The Hartree–Fock weight in HSO⁺, from energy moments

HSO⁺ lies in the yz plane, with z pointing from S to O and H on the +y side. It has S–H = 1.40 Å, S–O = 1.46 Å and ∠HSO = 104°. Ĥ is the Coulomb Hamiltonian of 12 electrons (12 more are frozen) in 9 orbitals: 6a′² 7a′² 8a′² 9a′² 2a″² 10a′² of Hartree–Fock (RHF) in cc-pVDZ, and the 3 virtual combinations closest to the STO-3G space. Its rounded integrals define a finite-basis problem, not the continuum one. Energies are in mEh, with totals counted from E(RHF) = −472.547 Eh. The Fock levels are 6a′ −1761 (70% on O), 7a′ −1249 (60% on S), 8a′ −998 (54% on O), 9a′ −940 (65% on O), 2a″ −864 (54% on O), 10a′ −779 (43% on O), 3a″ −258 (54% on S), 11a′ 36 (51% on H) and 12a′ 135 (60% on S). Percentages are uncertified weights of orbitals on atoms and, below, of vectors in excitations i → a of the RHF determinant (only the largest are listed).

ψ is the lowest of 1316 ¹A′ states (in Cs), with energy E₀. Bound w = |⟨Φ|ψ⟩|², for the RHF determinant Φ, from its Lanczos coefficients a_k (diagonal) and b_k, which encode its energy moments, and a sharp floor under the second level. Bounds are rounded outwards. Widths are taken from the printed bounds; other table entries, intermediate steps and diagnostics use unrounded values.

As exceptions, (V/D)², the share of the variance and the share of the slack come from the printed numbers.

The second ¹A′ level (79% 10a′² → 3a″²), rounded down, is β = 157. A verified Cholesky factorization of Ĥ − β plus a rank-one term proves that only ψ lies below it (this step needs the whole matrix, and is not timed below). So w is Φ's whole weight below 157. These are the heaviest excitations in ψ, each with the norm V and mean energy D of its part of ĤΦ, and the first-order weight (V/D)² (all uncertified):
excitation | coupling V | energy D | (V/D)² | weight in ψ
2a″² → 3a″² | 171 | 578 | 0.088 | 0.040
9a′ 2a″ → 3a″ 12a′ | 172 | 1165 | 0.022 | 0.0088
10a′² → 11a′² | 73 | 1169 | 0.0039 | 0.0051
8a′ 10a′ → 11a′² | 64 | 1533 | 0.0017 | 0.0032
6a′ 2a″ → 3a″ 12a′ | 141 | 1914 | 0.0054 | 0.0032

Their V² make up 50% of the variance, b₁² = 420.20². With a₁ = 0, Cantelli's inequality gives w ≥ 157²/(157² + 420.20²) ≈ 0.122. Next, a₂ = 1761.38, so the Ritz values are 880.69 ∓ √(880.69² + 420.20²) = −95.11 and 1856.49. As E₀ is below the first, averaging (Ĥ − 1856.49)² in Φ gives w ≤ (420.20² + 1856.49²)/1951.60² ≈ 0.952 (Gauss). For the other side, the pivots of the Lanczos matrix minus β start from d₁ = −157, with d₂ = 1761.38 − 157 + 420.20²/157 = 2729.0. Closing the chain with a* = β + b₂²/d₂ = 157 + 860.56²/2729.0 = 428.4 makes β an eigenvalue, with the levels −214.4, 157 and 2247.1 (Gauss–Radau) and the lowest eigenvector (1, −0.5102, 0.6831). No spectrum with these moments has less weight below β (Chebyshev–Markov–Stieltjes), so w ≥ 1/(1 + 0.5102² + 0.6831²) ≈ 0.579.

Repeating this for 10 steps (15 ms to find a_k and b_k), the lowest levels also enclose E₀ (Lehmann, Ritz). The last column uses the uncertified w = 0.90797:
k | a_k | b_k | d_k | a* | E₀ ≥ | E₀ ≤ | w ≥ | w ≤ | width/(1 − w)
1 | 0 | 420 | −157 | −968 | −1124.7 | 0 | 0.122 | 1 | 9.5
2 | 1761 | 861 | 2729 | 428 | −214.4 | −95.1 | 0.579 | 0.952 | 4.1
3 | 2633 | 1379 | 2204 | 1020 | −141.3 | −110.2 | 0.787 | 0.930 | 1.6
4 | 3514 | 1945 | 2494 | 1674 | −126.1 | −114.4 | 0.855 | 0.921 | 0.72
5 | 4472 | 2204 | 2798 | 1893 | −121.0 | −116.1 | 0.883 | 0.915 | 0.35
6 | 4429 | 2068 | 2536 | 1843 | −119.1 | −117.0 | 0.895 | 0.912 | 0.18
7 | 4707 | 2071 | 2864 | 1655 | −118.15 | −117.33 | 0.9025 | 0.9095 | 0.076
8 | 4253 | 1929 | 2598 | 1589 | −117.79 | −117.47 | 0.9056 | 0.9086 | 0.033
9 | 4349 | 1784 | 2760 | 1310 | −117.63 | −117.52 | 0.9071 | 0.9083 | 0.013
10 | 4195 | 2159 | 2885 | 1772 | −117.580 | −117.538 | 0.90766 | 0.90812 | 0.0050

At k = 3, 85% of the slack is in the lower bound, whose spectrum puts 0.16 at 157. The true second level has 0.00041, and the heaviest excited levels have 0.0030 at 448 (31% 9a′ → 11a′), 0.017 at 458 (60% 2a″² → 3a″²) and 0.0036 at 1018 (14% 8a′ 9a′ 10a′ → 3a″² 11a′), uncertified. Lowering β to 20 or −63 would leave w ≥ 0.549 or 0.135. Knowing E₀ = −117.55 would give Eckart's w ≥ 157/274.55 ≈ 0.571, and Gordon's w ≤ 1/(1 + (117.55/420.20)²) ≈ 0.928, and then [0.854, 0.915] at k = 2, [0.892, 0.911] at k = 3 and [0.9015, 0.9091] at k = 4.

Varying S–O, with new orbitals each time:
S–O | b₁ | a₂ | b₂ | β | w ≥ (Cantelli) | w at k = 2 | w later | heaviest excitation
1.30 Å | 400 | 2018 | 980 | 250 | 0.280 | [0.714, 0.965] | [0.9315, 0.9346] at k = 7 | 2.4% 2a″² → 3a″²
1.46 Å | 420 | 1761 | 861 | 157 | 0.122 | [0.579, 0.952] | [0.9056, 0.9086] at k = 8 | 4.0% 2a″² → 3a″²
1.70 Å | 440 | 1457 | 748 | 49 | 0.012 | [0.349, 0.929] | [0.8406, 0.8438] at k = 10 | 7.3% 2a″² → 3a″²
2.00 Å | 329 | 1256 | 700 | −72 | none | [0, 0.943] | [0.3671, 0.3711] at k = 15 | 26% 2a″ → 3a″
2.30 Å | 271 | 1323 | 518 | −145 | none | [0, 0.963] | [0.0531, 0.0583] at k = 20 | 27% 2a″ → 3a″

So w falls at each step from 1.30 Å to 2.30 Å.